Seven quantum particles joined as a network of 14 bonds: bounds from springs

Seven distinguishable particles of mass 1, except that number 7 has mass 4, move in the three-dimensional continuum at zero total momentum. They are bonded along 12, 13, 16, 17, 23, 24, 27, 34, 35, 45, 46, 56, 57, 67, and H = Σpᵢ²/2mᵢ + Σ_bonds v(r), with ħ = 1. Bound the ground-state energy E for v = −1/√r and v = r.

Bounds are rounded outwards (lower ones down, upper ones up), and the constants in their formulas in the safe direction. Percentages come from the printed numbers.

If the kinetic energy is at least Σap², with each p conjugate to its bond, then E is at least the sum of the lowest levels e(a) of ap² + v. The naive split divides each particle's 1/2m equally among its bonds. Any springs kr²/2 on the bonds give a split that wastes nothing: if their ground state has ⟨r²⟩ = (3/2)D on a bond, then a = kD²/2 and p = Σₗ⟨rₗ·r⟩pₗ/⟨r²⟩ (optimized Hall–Post). In the tables D, a and e are rounded down in turn, and sums count each bond of a row. For k = 1 the normal modes' z = ω² solve (2z³ − 22z² + 72z − 65)(z³ − 14z² + 63z − 91) = 0, and are 1.49, 3.20, 3.88, 4.55, 5.63, 6.25, so Σω = ΣD ≈ 12.0.
bonds | naive a | D | a
12, 56 | 1/8 + 1/8 = 1/4 | 0.90873 | 0.41289
13, 46 | 1/8 + 1/8 = 1/4 | 0.92391 | 0.42680
16 | 1/8 + 1/8 = 1/4 | 0.92605 | 0.42878
17, 67 | 1/8 + 1/32 = 5/32 | 0.69843 | 0.24390
23, 45 | 1/8 + 1/8 = 1/4 | 0.90719 | 0.41149
24, 35 | 1/8 + 1/8 = 1/4 | 0.92447 | 0.42732
27, 57 | 1/8 + 1/32 = 5/32 | 0.71207 | 0.25352
34 | 1/8 + 1/8 = 1/4 | 0.90878 | 0.41294

For v = −1/√r, scaling gives e(a) ≥ −0.438042/a^(1/3). The best springs obey k ∝ 1/D^(5/4), solved by iteration (0.06 s) and rounded.
bond | naive e | e at k = 1 | tuned k | D | a | e
12 (×2) | −0.6954 | −0.5883 | 0.65 | 1.0828 | 0.3810 | −0.6043
13 (×2) | −0.6954 | −0.5819 | 0.6 | 1.1522 | 0.3982 | −0.5955
16 | −0.6954 | −0.5810 | 0.64 | 1.0958 | 0.3842 | −0.6026
17 (×2) | −0.8133 | −0.7011 | 1 | 0.7660 | 0.2933 | −0.6593
23 (×2) | −0.6954 | −0.5890 | 0.61 | 1.1349 | 0.3928 | −0.5982
24 (×2) | −0.6954 | −0.5816 | 0.6 | 1.1554 | 0.4004 | −0.5944
27 (×2) | −0.8133 | −0.6922 | 0.96 | 0.7903 | 0.2997 | −0.6546
34 | −0.6954 | −0.5883 | 0.59 | 1.1728 | 0.4057 | −0.5918
Summing over bonds gives E ≥ −10.2072 (naive), −8.6375 (k = 1) and −8.6070 (tuned k). Parabolas α + 0.099 kr²/2 that touch v lie above it, so envelope theory gives Σα + (3/2)Σω ≤ −11.8049 + 15.0065 × √0.099, and E ≤ −7.0832. A Gaussian with variances sD has ⟨H⟩ ≤ 3.7517/s − 12.001/s^(1/4), so E ≤ −8.3545 at s = 1.35. Write it as exp(−ρ²/4s). Any function of this hyperradius ρ sees at most −0.83372∇² − 24.281/√ρ in 18 dimensions, the operator that reproduces those terms, so E ≤ −8.3998.
Thus −8.6070 ≤ E ≤ −8.3998. Relative to the best upper bound, the three splits fall short by 22%, 2.8% and 2.5%, and the envelope misses by 16%. Tuning the springs closes 13% of the gap left at k = 1.

For v = r, scaling gives e(a) ≥ 2.3381 a^(1/3). The best springs obey k ∝ 1/√D, solved by iteration (0.06 s) and rounded.
bond | naive e | e at k = 1 | tuned k | D | a | e
12 (×2) | 1.472 | 1.74103 | 0.86 | 0.96526 | 0.40064 | 1.72364
13 (×2) | 1.472 | 1.76037 | 0.85 | 0.99196 | 0.41819 | 1.74845
16 | 1.472 | 1.76309 | 0.86 | 0.98184 | 0.41452 | 1.74332
17 (×2) | 1.259 | 1.46083 | 1 | 0.72068 | 0.25968 | 1.49168
23 (×2) | 1.472 | 1.73906 | 0.86 | 0.97320 | 0.40726 | 1.73308
24 (×2) | 1.472 | 1.76108 | 0.85 | 0.99204 | 0.41826 | 1.74855
27 (×2) | 1.259 | 1.47979 | 0.99 | 0.73635 | 0.26839 | 1.50817
34 | 1.472 | 1.74110 | 0.86 | 0.98162 | 0.41433 | 1.74305
Summing over bonds gives E ≥ 19.756 (naive), 23.38851 (k = 1) and 23.39351 (tuned k). Parabolas α + 0.951 kr²/2 that touch v lie above it, so envelope theory gives Σα + (3/2)Σω ≤ 8.256 + 16.943 × √0.951, and E ≤ 24.779. A Gaussian with variances sD has ⟨H⟩ ≤ 4.2356/s + 21.252 √s, so E ≤ 23.461 at s = 0.542. Functions of its hyperradius see at most −0.94125∇² + 5.0792 ρ in 18 dimensions, so E ≤ 23.447.
Thus 23.39351 ≤ E ≤ 23.447. Relative to the best upper bound, the three splits fall short by 16%, 0.25% and 0.23%, and the envelope misses by 5.7%. Tuning the springs closes 9% of the gap left at k = 1.